A lower bound worked in full for cyclobutenedione (C₄H₂O₂) with C1–O1 at 2 Å, (4e, 4o)

The model geometry is planar C2v, with these bond lengths in Å: C1–O1, C4–O2 1.19; C1–C2, C3–C4 1.49; C1–C4 1.55; C2–C3 1.35; C2–H1, C3–H2 1.07. Angles: O1–C1–C2 136°, H1–C2–C1 132°. From there C1–O1 is set to 2 Å, the pieces moving rigidly. H is the Coulomb Hamiltonian of 4 electrons in the 4 natural orbitals of a ¹A′ CASSCF/6-31G solution, with 19 inner orbitals (17 a′, 2 a″) kept full.

Orbitals (Cs labels; main atomic weights):
1 (a′): σ(C1–O1); O1 2p 55%, C1 2p 31%
2 (a″): π(C1–O1); O1 2p 60%, C1 2p 35%
3 (a″): π*(C1–O1); C1 2p 49%, O1 2p 40%
4 (a′): σ*(C1–O1); O1 2p 44%, C1 2p 33%

With E_pq = Σ_σ a†_pσ a_qσ, and leaving out the constant energy of the nuclei and inner orbitals, H = Σ h_pq E_pq + ½ Σ (pq|rs)(E_pq E_rs − δ_qr E_ps). The integrals below, rounded to whole millihartrees (mEh), define this finite model, whose lower bounds say nothing about the continuum. Those not related to them by permutation symmetry are zero.
h₁₁ = −1903, h₂₂ = −1704, h₃₃ = −1553, h₄₄ = −1681, h₁₄ = −200, h₂₃ = −318
(11|11) = 529, (22|22) = 467, (33|33) = 445, (44|44) = 569, (11|22) = 452, (11|33) = 433, (11|44) = 539, (22|33) = 445, (22|44) = 469, (33|44) = 457
(12|12) = 25, (13|13) = 19, (14|14) = 213, (23|23) = 210, (24|24) = 23, (34|34) = 27
(11|14) = 57, (11|23) = 84, (12|13) = −1, (12|24) = 1, (12|34) = 24, (13|24) = 20, (13|34) = −4, (14|22) = 78, (14|23) = 175, (14|33) = 31, (14|44) = 58, (22|23) = 114, (23|33) = 55, (23|44) = 81, (24|34) = −1

Enclose its lowest singlet energy E by a trial state and a certificate short enough to check.

Energy bounds are rounded outwards (lower ones down, upper ones up), and floors on eigenvalues and the certificate's constant are rounded down. Gaps come from the printed energies.

The determinant Φ with occupations |2200⟩ has E₀ = 2h₁₁ + 2h₂₂ + (11|11) + (22|22) + 4(11|22) − 2(12|12) = −4460. These orthogonal functions have its spin:
E₃₂²Φ/2, with coupling to Φ (23|23) = 210, lies −2h₂₂ + 2h₃₃ − (22|22) + (33|33) − 4(11|22) + 4(11|33) + 2(12|12) − 2(13|13) = 216 above it
E₄₁²Φ/2, with coupling to Φ (14|14) = 213, lies −2h₁₁ + 2h₄₄ − (11|11) + (44|44) − 4(11|22) + 4(22|44) + 2(12|12) − 2(24|24) = 556 above it
E₃₁²E₄₂²Φ/4, with coupling to Φ 0
E₃₂E₄₁Φ, with squared norm 4 and coupling to Φ −2(13|24) + 4(14|23) = 660
On Φ and these, H − E₀ has the lower triangle [0; 210, 216; 213, 0, 556; 0, 213, 210, 780; 660, 652, 652, 660, 3160]. The coefficients 1, −0.48, −0.27, 0.21, −0.08 give E ≤ −4460 − 287.99/1.373 ≤ −4669.75. Full CI, which is numerically exact, gives E ≤ −4687.841, so the correlation energy E₀ − E is 227.841 mEh.

On 4 electrons, H is a sum over pairs of K = (h + h′)/3 + v, where h and h′ act on the pair's two electrons and v is their repulsion. A singlet has on average 3 singlet and 3 triplet pairs. Each costs at least K's lowest eigenvalue for its spin (the D condition). The normalized pair 11 has 2×(−1903)/3 + 529 = −739.7, and 12 has (−1903 − 1704)/3 + 452 ± 25. Here are K's blocks, as rounded lower triangles, each with a floor on its eigenvalues that was proved by exact elimination.
Singlet 11, 14, 22, 23, 33, 44: [−739.7; −13.7, −442.7; 25.0, 1.4, −669.0; −1.4, 44.0, 11.3, −430.7; 19.0, −5.7, 210.0, −72.1, −590.3; 213.0, −12.3, 23.0, −1.4, 27.0, −551.7] ≥ −879.8
Singlet 12, 13, 24, 34: [−725.3; −23.0, −700.0; 12.3, 199.0, −636.3; 195.0, −39.7, −26.0, −594.0] ≥ −882.0
Triplet 12, 13, 24, 34: [−775.3; −21.0, −738.0; −10.3, −151.0, −682.3; −155.0, 31.7, −24.0, −648.0] ≥ −888.3
Triplet 14, 23: [−868.7; 4.0, −850.7] ≥ −869.6
So E ≥ −3×882.0 − 3×888.3 = −5310.9, a gap of 273% of the correlation energy.

Holes give the Q condition. The full shell has the Fock elements F₁₁ = −1903 + 529 + 2×452 − 25 + 2×433 − 19 + 2×539 − 213 = 1217, F₂₂ = −1704 + 467 + 2×452 − 25 + 2×445 − 210 + 2×469 − 23 = 1237, F₃₃ = −1553 + 445 + 2×433 − 19 + 2×445 − 210 + 2×457 − 27 = 1306, F₄₄ = −1681 + 569 + 2×539 − 213 + 2×469 − 23 + 2×457 − 27 = 1555, F₁₄ = 136 and F₂₃ = 183, and the energy tr(h + F) = −1526. Its 4 holes have −F for h and the same repulsion, and form 3 singlet and 3 triplet pairs.
Singlet 11, 14, 22, 23, 33, 44: [−282.3; 16.5, −172.0; 25.0, 1.4, −357.7; −1.4, 44.0, 75.0, −192.7; 19.0, −5.7, 210.0, −8.5, −425.7; 213.0, 17.9, 23.0, −1.4, 27.0, −467.7] ≥ −615.6
Singlet 12, 13, 24, 34: [−341.0; 22.0, −389.0; 33.7, 199.0, −438.7; 195.0, −18.3, 19.0, −469.7] ≥ −629.1
Triplet 12, 13, 24, 34: [−391.0; 24.0, −427.0; −31.7, −151.0, −484.7; −155.0, 10.3, 21.0, −523.7] ≥ −634.9
Triplet 14, 23: [−598.0; 4.0, −612.7] ≥ −613.8
So E ≥ −1526 − 3×629.1 − 3×634.9 = −5318.0, a gap of 277%.

Subtracting squares first does better. Let γ_pq = ⟨E_pq⟩ and Γ_pq,rs = Σ_στ ⟨a†_pσ a†_qτ a_sτ a_rσ⟩ = Γ_qp,sr = Γ_rs,pq in a real state, so that ⟨H⟩ = Σ h_pq γ_pq + ½ Σ (pr|qs) Γ_pq,rs. ‖B‖² is ⟨B†B⟩ summed over any spin components, P†_pq = a†_p↑a†_q↓ + a†_q↑a†_p↓ (one term if p = q), and T†_pq creates a normalized triplet pair.
s₁ = ‖E₁₄ + 0.79E₂₃ + 0.66E₃₂ + 0.43E₄₁‖² = 0.1849γ₁₁ + 0.4356γ₂₂ + 0.6241γ₃₃ + γ₄₄ + 1.1849Γ₁₄,₄₁ + 1.0597Γ₂₃,₃₂ + 0.86Γ₁₁,₄₄ + 1.9994Γ₁₂,₄₃ + 2.1476Γ₁₃,₄₂ + 1.0428Γ₂₂,₃₃
s₂ = ‖T†₁₄‖² = 3 − 1.5γ₁₁ − 1.5γ₄₄ + 0.5Γ₁₄,₁₄ − 0.5Γ₁₄,₄₁
s₃ = ‖P†₂₂ + 0.98P†₂₃ + 0.33P†₃₃ + 0.22P†₁₄‖² = 3.1265 − 0.0484γ₁₁ − 1.9604γ₂₂ − 1.0693γ₃₃ − 0.0484γ₄₄ − 2.6068γ₂₃ + 0.0484Γ₁₄,₁₄ + 0.0484Γ₁₄,₄₁ + 0.5Γ₂₂,₂₂ + 0.9604Γ₂₃,₂₃ + 0.9604Γ₂₃,₃₂ + 0.05445Γ₃₃,₃₃ + 0.44Γ₁₄,₂₂ + 0.4312Γ₁₄,₂₃ + 0.4312Γ₁₄,₃₂ + 0.1452Γ₁₄,₃₃ + 1.96Γ₂₂,₂₃ + 0.33Γ₂₂,₃₃ + 0.6468Γ₂₃,₃₃
s₄ = ‖E₁₄ + 0.54E₂₂ + 0.4E₄₁ − 0.82‖² = 0.6724 + 0.16γ₁₁ − 0.594γ₂₂ + γ₄₄ − 2.296γ₁₄ + 1.16Γ₁₄,₄₁ + 0.2916Γ₂₂,₂₂ + 0.8Γ₁₁,₄₄ + 1.512Γ₁₂,₄₂
s₅ = ‖P†₁₁ + 0.69P†₂₂ + 0.37P†₃₃ + 0.32P†₄₄‖² = 1.7154 − γ₁₁ − 0.4761γ₂₂ − 0.1369γ₃₃ − 0.1024γ₄₄ + 0.5Γ₁₁,₁₁ + 0.23805Γ₂₂,₂₂ + 0.06845Γ₃₃,₃₃ + 0.0512Γ₄₄,₄₄ + 0.69Γ₁₁,₂₂ + 0.37Γ₁₁,₃₃ + 0.32Γ₁₁,₄₄ + 0.2553Γ₂₂,₃₃ + 0.2208Γ₂₂,₄₄ + 0.1184Γ₃₃,₄₄
s₆ = ‖E₁₄ − 0.36E₃₃ + 0.34E₄₁ + 0.28E₃₂‖² = 0.1156γ₁₁ + 0.0784γ₂₂ + 0.1296γ₃₃ + γ₄₄ − 0.2016γ₂₃ + 1.1156Γ₁₄,₄₁ + 0.0784Γ₂₃,₃₂ + 0.1296Γ₃₃,₃₃ + 0.68Γ₁₁,₄₄ + 0.56Γ₁₂,₄₃ + 0.1904Γ₁₃,₄₂ − 0.9648Γ₁₃,₄₃ − 0.2016Γ₂₃,₃₃
s₇ = ‖E₁₂ + 0.6E₁₃ − 0.57E₂₄ − 0.03E₄₂‖² = 1.0009γ₂₂ + 0.36γ₃₃ + 0.3249γ₄₄ + 1.2γ₂₃ + Γ₁₂,₂₁ + 0.36Γ₁₃,₃₁ + 0.3258Γ₂₄,₄₂ − 0.06Γ₁₂,₂₄ + 1.2Γ₁₂,₃₁ − 0.036Γ₁₂,₃₄ − 1.14Γ₁₄,₂₂ − 0.684Γ₁₄,₃₂ + 0.0342Γ₂₂,₄₄
s₈ = ‖E₁₂ + 0.52E₄₃‖² = γ₂₂ + 0.2704γ₃₃ + Γ₁₂,₂₁ + 0.2704Γ₃₄,₄₃ + 1.04Γ₁₃,₂₄
s₉ = ‖E₁₃ + 0.58E₂₄ − 0.27E₁₂ + 0.21E₄₂‖² = 0.117γ₂₂ + γ₃₃ + 0.3364γ₄₄ − 0.54γ₂₃ + 0.0729Γ₁₂,₂₁ + Γ₁₃,₃₁ + 0.3805Γ₂₄,₄₂ − 0.1134Γ₁₂,₂₄ − 0.54Γ₁₂,₃₁ + 0.42Γ₁₂,₃₄ − 0.3132Γ₁₄,₂₂ + 1.16Γ₁₄,₃₂ + 0.2436Γ₂₂,₄₄

In ⟨H⟩ − 145.9s₁ − 39.3s₂ − 45.7s₃ − 24s₄ − 31s₅ − 46s₆ − 7s₇ − 18.7s₈ − 19s₉, these coefficients change:
constant: −3×39.3 − 3.1265×45.7 − 0.6724×24 − 1.7154×31 ≥ −330.1
γ₁₁: −1903 − 0.1849×145.9 + 1.5×39.3 + 0.0484×45.7 − 0.16×24 + 31 − 0.1156×46 ≈ −1846.97
γ₂₂: −1704 − 0.4356×145.9 + 1.9604×45.7 + 0.594×24 + 0.4761×31 − 0.0784×46 − 1.0009×7 − 18.7 − 0.117×19 ≈ −1680.48
γ₃₃: −1553 − 0.6241×145.9 + 1.0693×45.7 + 0.1369×31 − 0.1296×46 − 0.36×7 − 0.2704×18.7 − 19 ≈ −1623.48
γ₄₄: −1681 − 145.9 + 1.5×39.3 + 0.0484×45.7 − 24 + 0.1024×31 − 46 − 0.3249×7 − 0.3364×19 ≈ −1841.23
γ₁₄: −400 + 2.296×24 ≈ −344.9
γ₂₃: −636 + 2.6068×45.7 + 0.2016×46 − 1.2×7 + 0.54×19 ≈ −505.74
Γ₁₁,₁₁: 264.5 − 0.5×31 = 249
Γ₁₂,₂₁: 25 − 7 − 18.7 − 0.0729×19 ≈ −2.09
Γ₁₃,₃₁: 19 − 0.36×7 − 19 = −2.52
Γ₁₄,₁₄: 539 − 0.5×39.3 − 0.0484×45.7 ≈ 517.14
Γ₁₄,₄₁: 213 − 1.1849×145.9 + 0.5×39.3 − 0.0484×45.7 − 1.16×24 − 1.1156×46 ≈ −21.6
Γ₂₂,₂₂: 233.5 − 0.5×45.7 − 0.2916×24 − 0.23805×31 ≈ 196.27
Γ₂₃,₂₃: 445 − 0.9604×45.7 ≈ 401.11
Γ₂₃,₃₂: 210 − 1.0597×145.9 − 0.9604×45.7 − 0.0784×46 ≈ 7.89
Γ₂₄,₄₂: 23 − 0.3258×7 − 0.3805×19 ≈ 13.49
Γ₃₃,₃₃: 222.5 − 0.05445×45.7 − 0.06845×31 − 0.1296×46 ≈ 211.93
Γ₃₄,₄₃: 27 − 0.2704×18.7 ≈ 21.94
Γ₄₄,₄₄: 284.5 − 0.0512×31 ≈ 282.91
Γ₁₁,₂₂: 25 − 0.69×31 = 3.61
Γ₁₁,₃₃: 19 − 0.37×31 = 7.53
Γ₁₁,₄₄: 213 − 0.86×145.9 − 0.8×24 − 0.32×31 − 0.68×46 ≈ 27.13
Γ₁₂,₂₄: 2 + 0.06×7 + 0.1134×19 ≈ 4.57
Γ₁₂,₃₁: −2 − 1.2×7 + 0.54×19 = −0.14
Γ₁₂,₃₄: 40 + 0.036×7 − 0.42×19 ≈ 32.27
Γ₁₂,₄₂: 156 − 1.512×24 ≈ 119.71
Γ₁₂,₄₃: 350 − 1.9994×145.9 − 0.56×46 ≈ 32.53
Γ₁₃,₂₄: 48 − 1.04×18.7 ≈ 28.55
Γ₁₃,₄₂: 350 − 2.1476×145.9 − 0.1904×46 ≈ 27.91
Γ₁₃,₄₃: 62 + 0.9648×46 ≈ 106.38
Γ₁₄,₂₂: 2 − 0.44×45.7 + 1.14×7 + 0.3132×19 ≈ −4.18
Γ₁₄,₂₃: 48 − 0.4312×45.7 ≈ 28.29
Γ₁₄,₃₂: 40 − 0.4312×45.7 + 0.684×7 − 1.16×19 ≈ 3.04
Γ₁₄,₃₃: −8 − 0.1452×45.7 ≈ −14.64
Γ₂₂,₂₃: 228 − 1.96×45.7 ≈ 138.43
Γ₂₂,₃₃: 210 − 1.0428×145.9 − 0.33×45.7 − 0.2553×31 ≈ 34.86
Γ₂₂,₄₄: 23 − 0.2208×31 − 0.0342×7 − 0.2436×19 ≈ 11.29
Γ₂₃,₃₃: 110 − 0.6468×45.7 + 0.2016×46 ≈ 89.71
Γ₃₃,₄₄: 27 − 0.1184×31 ≈ 23.33
Sharing each, unrounded, among its equal moments gives new integrals, and a new K.
Singlet 11, 14, 22, 23, 33, 44: [−733.32; −0.68, −733.86; 3.61, −2.95, −727.78; −1.41, 15.67, −21.32, −692.32; 7.53, −10.35, 34.86, −55.77, −658.47; 27.13, 0.73, 11.29, −1.41, 23.33, −661.66] ≥ −742.63
Singlet 12, 13, 24, 34: [−725.90; −0.36, −726.34; 4.66, 28.23, −691.41; 32.40, −8.29, −4.29, −675.96] ≥ −742.57
Triplet 12, 13, 24, 34: [−721.73; −0.22, −721.30; −0.09, 0.32, −718.39; −0.13, 0.29, −2.29, −719.85] ≥ −721.86
Triplet 14, 23: [−690.67; 12.63, −708.11] ≥ −714.74
So E ≥ −330.1 − 3×742.63 − 3×721.86 = −4723.57, a gap of 16%, and with the short trial state −4723.57 ≤ E ≤ −4669.75.

What each square buys, with the weights optimized afresh each time:
square | E ≥ with those up to it | E ≥ with all but it
s₁ | −4875.8 | −5240
s₂ | −4830.6 | −4763.9
s₃ | −4784.8 | −4809.8
s₄ | −4778.1 | −4744.1
s₅ | −4764.7 | −4752.0
s₆ | −4754.0 | −4758.9
s₇ | −4744.4 | −4734.7
s₈ | −4739.3 | −4743.5
s₉ | −4722.9 | −4739.3

A semidefinite program over all squares of aa, a†a† and a†a (DQG) certifies −4695.87 (a gap of 3.5%, in 0.03 s). Adding T1 and T2′, the sums of two squares of cubic operators whose three-electron terms cancel, gives −4689.763 (a gap of 0.84%, in 0.1 s).